A band-filling lower bound for the infinite-U Hubbard model on the face-centred cubic lattice at n = 1/3

Spin-½ electrons move on an infinite three-dimensional lattice, and the operators c are projected so that no site is doubly occupied. The bond vectors, in the lattice basis, are (1,0,0), (0,1,0), (0,0,1), (1,0,−1), (1,−1,0), (0,1,−1). Each site has twelve bonds.

  H = −Σ_bonds t T_ij,

with T_ij = Σ_σ (c†_iσ c_jσ + h.c.) and n_i = n_i↑ + n_i↓. Here t = 1. There are n = 1/3 electrons per site, and e is the ground-state energy per site. How well does Pauli's principle for the projected operators bound e?

Bounds are rounded outwards (lower ones down, upper ones up), and a tiny safety margin can shift even round values. Gaps and percentages come from the printed numbers.

All sites are equivalent, so a ground state averaged over lattice symmetries and spin rotations has ⟨n_iσ⟩ = 1/6. The projected operators obey {c_iσ, c†_jσ} = δ_ij (1 − n_i,−σ), so a level ε of the hopping matrix holds at most 5/6 of an electron of each spin. For any μ,
  e ≥ (1/3)μ + 2 avg f(ε), with f = min(0, τ) and τ = (5/6)(ε − μ),
where avg is the mean over the levels.

The band is ε = −2 cos k₁ − 2 cos k₂ − 2 cos k₃ − 2 cos(k₁ − k₃) − 2 cos(k₁ − k₂) − 2 cos(k₂ − k₃). Let w sum the products of t over the walks of j steps from the origin to each site. By j:
    1: 1 on (−1,0,0), (−1,0,1), (−1,1,0), (0,−1,0), (0,−1,1), (0,0,−1), (0,0,1), (0,1,−1), (0,1,0), (1,−1,0), (1,0,−1), (1,0,0). Σw² = 12.
    2: 12 on (0,0,0); 4 on 18 sites; 2 on 24 sites; 1 on 12 sites. Σw² = 540.
    3: 48 on (0,0,0); 45 on 12 sites; 24 on 6 sites; 18 on 24 sites; 12 on 12 sites; 9 on 24 sites; 6 on 8 sites; 3 on 48 sites; 1 on 12 sites. Σw² = 42240.
    4: 540 on (0,0,0); 360 on 12 sites; 288 on 6 sites; 204 on 24 sites; 148 on 12 sites; 96 on 24 sites; 72 on 8 sites; 52 on 48 sites; 36 on 6 sites; 24 on 36 sites; 16 on 24 sites; 12 on 24 sites; 6 on 24 sites; 4 on 48 sites; 1 on 12 sites. Σw² = 4038300.
    5: 4320 on (0,0,0); 3520 on 12 sites; 2640 on 6 sites; 2080 on 24 sites; 1600 on 12 sites; 1240 on 24 sites; 960 on 8 sites; 710 on 48 sites; 480 on 6 sites; 405 on 12 sites; 370 on 24 sites; 280 on 24 sites; 220 on 24 sites; 160 on 24 sites; 115 on 48 sites; 100 on 24 sites; 50 on 48 sites; 40 on 12 sites; 30 on 24 sites; 25 on 24 sites; 20 on 24 sites; 10 on 48 sites; 5 on 48 sites; 1 on 12 sites. Σw² = 423550512.
The moment M_j = avg ε^j is (−1)^j w at the start, and M_2j = Σw². These and longer walks give M_1 = 0, M_2 = 12, M_3 = −48, M_4 = 540, M_5 = −4320, M_6 = 42240, M_7 = −403200 and M_8 = 4038300.

A site's |t| add up to 12, so x = ε/12 lies in [−1, 1], and any polynomial p(x) ≤ f there gives a bound. It suffices that p ≤ 0 and p ≤ τ, which exact root isolation confirms. The mean of x^j is M_j/12^j.
  μ = −2.6: τ = (5/6)ε + 13/6, p = −6.926x² + 1.999x − 0.145, and −13/15 + 2(−0.145 − 6.926 × 1/12) gives e ≥ −2.3110.
  μ = −3.8: τ = (5/6)ε + 19/6, p = −1.819x⁴ + 4.525x³ − 3.334x² + 0.668x − 0.041, and −19/15 + 2(−0.041 − 3.334 × 1/12 + 4.525 × (−1/36) − 1.819 × 5/192) gives e ≥ −2.2505.
  μ = −2.7: τ = (5/6)ε + 2.25, p = −46.157x⁶ − 69.354x⁵ − 5.118x⁴ + 22.479x³ − 4.284x² + 0.054x − 0.001, and −0.9 + 2(−0.001 − 4.284 × 1/12 + 22.479 × (−1/36) − 5.118 × 5/192 − 69.354 × (−5/288) − 46.157 × 55/3888) gives e ≥ −2.0292.
For the last, with each entry rounded from its exact value:
ε | τ | f | p
−12 | −7.750 | −7.750 | −8.739
−9 | −5.250 | −5.250 | −5.311
−6 | −2.750 | −2.750 | −2.783
−3 | −0.250 | −0.250 | −0.597
0 | 2.250 | 0 | −0.001
3 | 4.750 | 0 | −0.003
6 | 7.250 | 0 | −1.444
9 | 9.750 | 0 | −19.179
12 | 12.250 | 0 | −102.381

Upper bounds come from trial states. Uncorrelated sites, filled at random, have energy 0. A Fermi sea with one fixed spin direction on each site (a net spin of 0.17 per site) gives e ≤ −1.3480. Separate rods holding 13/24 of the bonds, in matrix-product states of bond dimension 50, give e ≤ −1.2507. A gap is the distance from a lower bound to −1.3480, relative to the energy 1.3480 gained over the uncorrelated sites.

Higher degrees use longer walks:
highest degree allowed | μ | lower bound | gap | seconds
2 | −2.6 | −2.3110 | 71% | 0.2
4 | −3.8 | −2.2505 | 67% | 0.1
6 | −2.7 | −2.0292 | 51% | 0.1
8 | −2.53 | −2.0161 | 50% | 0.1
12 | −2.66 | −1.9736 | 46% | 0.2
16 | −2.78 | −1.9604 | 45% | 0.5
24 | −2.66 | −1.9435 | 44% | 0.8

Without the projection, the degree-24 bound on the free band is −2.1323, a gap of 58%. The table's last row closes 24% of that.

Anderson's bound instead spreads one cell of H − μN over equivalent terms of an operator h on the sites 011 012 021 101 110 111, numbered from 1, and takes its lowest level over all particle numbers. Sites are named by position, so 100 is the site at (1,0,0). The best weights, at μ = −1.1, round to
  h = −4.8(T_12 + T_13 + T_14 + T_15 + T_26 + T_36 + T_46 + T_56)/8 − 1.2 T_16 + 1.97(n_1 + n_6)/2 − 0.87(n_2 + n_3 + n_4 + n_5)/4.
With 0, 1, 2, … electrons the lowest levels are about 0.00, −1.91, −2.833, −2.823, −2.831, −1.68, 1.10. The proved minimum gives e ≥ −2.8334 − 1.1 × 1/3 ≥ −3.2001.
Below, n varies, and new upper bounds are from mean-field states.
n | no projection | degree 24 | cluster | upper bound
1/8 | −1.1015 | −1.0858 | −1.5001 | −0.8936
1/4 | −1.8040 | −1.7109 | −2.6206 | −1.2605
1/3 | −2.1323 | −1.9435 | −3.2001 | −1.3480
1/2 | −2.5480 | −2.0493 | −3.0565 | −1.3067
3/4 | −2.7601 | −1.4960 | −1.9772 | −0.8501
7/8 | −2.7370 | −0.8863 | −0.9985 | −0.4667
The cluster never beats the degree-24 bound here.

Result: −1.9435 ≤ e ≤ −1.3480, a gap of 44%. The lower bound comes from band filling at degree 24, by a separate certificate that is not shown.